Casimir bounds for Ni₁₀ as a ring of 10 with second-neighbour bonds

All 10 sites are Ni²⁺ (s = 1). H = Σ J Sᵢ·Sⱼ over 20 bonds (model values, cm⁻¹):
J = 12 on the path 1–2–…–10, 1–3, 1–9, 1–10, 2–4, 2–10, 3–5, 4–6, 5–7, 6–8, 7–9, 8–10
Bound E₀, the lowest of its 59,049 energies, by splitting H into solvable pieces.

Bounds are rounded outwards (lower ones down, upper ones up). Gaps, the slack and its shares come from the printed numbers.

If H is a sum of pieces, E₀ is at least the sum of their lowest eigenvalues. S(A) sums the spins on the sites A, so S(A)² = Σ s(s+1) + 2Σ Sᵢ·Sⱼ. Two such spins of sizes a and b, coupled to c (written a ⊗ b → c), have S(A)·S(B) = [c(c+1) − a(a+1) − b(b+1)]/2. Images are under the 20 symmetries generated by (1 2)(3 10)(4 9)(5 8)(6 7) and (1 10 9 8 7 6 5 4 3 2).

Minimizing each bond, E₀ ≥ −20×12×1×(1 + 1) = −480. That would need S₁·S(2,3,9,10) = −4×2 = −8, below its minimum −5.

A star is a site with some of its neighbours. A linear program shares the couplings among stars:
  6 S₁·S(2,3,9,10) ≥ −6×1×(4 + 1) = −30 [10 images]
Pairs in several pieces get their full J: 2×6 = 12 on 1–2, 1–3 (and pairs equivalent by symmetry). So E₀ ≥ −10×30 = −300. No weights do better: ⟨Sᵢ·Sⱼ⟩ = −1.5 on 1–2, 1–10, 2–3, 3–4, 4–5, 5–6, 6–7, 7–8, 8–9, 9–10; −1 on 1–3, 1–9, 2–4, 2–10, 3–5, 4–6, 5–7, 6–8, 7–9, 8–10 obeys all such inequalities at this energy. But it makes S(1,2,3)² = 6 + 2×(−2×1.5 − 1) = −2, below its minimum 0.

Adding triangles:
  3 S₁·S(3,9) ≥ −3×1×(2 + 1) = −9 [10 images]
  3 S(1,2,3)² ≥ 0 [10 images]
Pairs in several pieces get their full J: 2×6 = 12 on 1–2; 6 + 2×3 = 12 on 1–3 (and pairs equivalent by symmetry). Subtract the squares' s(s+1) terms, 90×2 = 180. So E₀ ≥ −10×9 − 180 = −270. Bicliques such as S(1,2)·S(3,10) gain nothing.

S(A)², S(B)² and S(A)·S(B) commute, so mixed pieces are solvable too, bonded or not:
  (40/9) S₁·S(2,3,9,10) + (20/27) S(2,3,9,10)² is least at 1 ⊗ 3 → 2: (40/9)×(−4) + (20/27)×12 = −80/9 [10 images]
  (2/27) S(1,3)·S(2,5,9) + (4/27) S(1,3)² is least at 1 ⊗ 3 → 2: (2/27)×(−4) + (4/27)×2 = 0 [10 images]
  −(40/27) S₁·S(4,8) + (10/27) S(4,8)² is least at 1 ⊗ 2 → 3: −(40/27)×2 + (10/27)×6 = −20/27 [10 images]
  −(32/27) S₁·S(5,7) + (16/27) S(5,7)² is least at 1 ⊗ 1 → 2: −(32/27)×1 + (16/27)×2 = 0 [10 images]
Pairs in several pieces get their full J: 2×40/9 + 2×40/27 + 2×2/27 = 12 on 1–2; 2×40/9 + 40/27 + 32/27 + 8/27 + 2×2/27 = 12 on 1–3; 2×40/27 − 2×40/27 = 0 on 1–4; 40/27 + 20/27 + 2×2/27 − 2×32/27 = 0 on 1–5 (and pairs equivalent by symmetry). Subtract the squares' s(s+1) terms, (1400/27)×2 = 2800/27. So E₀ ≥ −10×80/9 − 10×20/27 − 2800/27 = −200.

Any state's mean energy bounds E₀ from above. A collinear state with 2, 3, 6, 9 down frustrates 1–10, 2–3, 4–5, 5–7, 7–8, 8–10 and gives −14×12 + 6×12 = −96. In a coupled state Sᵢ acts as gᵢS(A) (projection theorem), with g = 1 at first. Joining A to B adds the energy K times the product S(A)·S(B), where K = Σ J gᵢgⱼ over the bonds between them:
  Align S(2,8) to 2: g = 1/2.
  Align S(3,9) to 2: g = 1/2.
  Align S(4,7) to 2: g = 1/2.
  S(2,8) with S₁₀, 2 ⊗ 1 → 1: product (2 − 6 − 2)/2 = −3, K = 2×12×(1/2) = 12, energy −36; g scales by (6 − 3)/2 = 3/2 and −1/2.
  S₁ with S(3,9), 1 ⊗ 2 → 1: product (2 − 2 − 6)/2 = −3, K = 2×12×(1/2) = 12, energy −36; g scales by (2 − 3)/2 = −1/2 and 3/2.
  S(2,8,10) with S₅, 1 ⊗ 1 → 2: product (6 − 2 − 2)/2 = 1, K = 0, energy 0; g scales by 1/2 and 1/2.
  S(1,3,9) with S₆, 1 ⊗ 1 → 2: product (6 − 2 − 2)/2 = 1, K = 0, energy 0; g scales by 1/2 and 1/2.
  S(2,5,8,10) with S(4,7), 2 ⊗ 2 → 2: product (6 − 6 − 6)/2 = −3, K = 2×12×(3/8)×(1/2) + 2×12×(1/2)×(1/2) = 10.5, energy −31.5; g scales by 1/2 and 1/2.
  S(1,3,6,9) with S(2,4,5,7,8,10), 2 ⊗ 2 → 0: product (0 − 6 − 6)/2 = −6, K = 12×(−1/4)×(3/16) + 12×(−1/4)×(−1/8) + 2×12×(3/16)×(3/8) + 3×12×(1/4)×(3/8) + 3×12×(1/4)×(1/2) + 12×(3/16)×(1/2) + 12×(−1/8)×(3/8) = 9.9375, energy −59.625.
So E₀ ≤ −2×36 − 31.5 − 59.625 = −163.125, with S = 0.

method | certified E₀ | relative gap to −186.72
20 bonds | ≥ −480.00 | 157%
+ 110 stars | ≥ −300.00 | 61%
+ 10 triangles | ≥ −270.00 | 45%
+ 10 bicliques | ≥ −270.00 | 45%
40 pieces as above | ≥ −200.00 | 7.1%
SDP, ⟨O†O⟩ ≥ 0 for O linear in the spins (5 moments, <0.1 s) | ≥ −268.33 | 44%
SDP, O quadratic (76 moments, 0.1 s) | ≥ −192.86 | 3.3%
collinear | ≤ −96.00 | 49%
coupled | ≤ −163.12 | 13%
matrix-product state (51 multiplets kept, S = 0, 0.8 s) | ≤ −186.72 | 0

Uncertified ⟨Sᵢ·Sⱼ⟩, averaged over images, in the matrix-product state (coupled state in brackets): −0.426 (−0.384) on 1–2, −1.130 (−0.975) on 1–3. The last split's slack, −186.72 + 200 = 13.28, divides among its pieces by how far their means in that state (from unrounded correlations) exceed their minima:
piece | mean | minimum | share with images
(40/9) S₁·S(2,3,9,10) + (20/27) S(2,3,9,10)² | −8.32 | −80/9 | 43%
−(32/27) S₁·S(5,7) + (16/27) S(5,7)² | 0.38 | 0 | 29%
−(40/27) S₁·S(4,8) + (10/27) S(4,8)² | −0.434 | −20/27 | 23%
(2/27) S(1,3)·S(2,5,9) + (4/27) S(1,3)² | 0.068 | 0 | 5%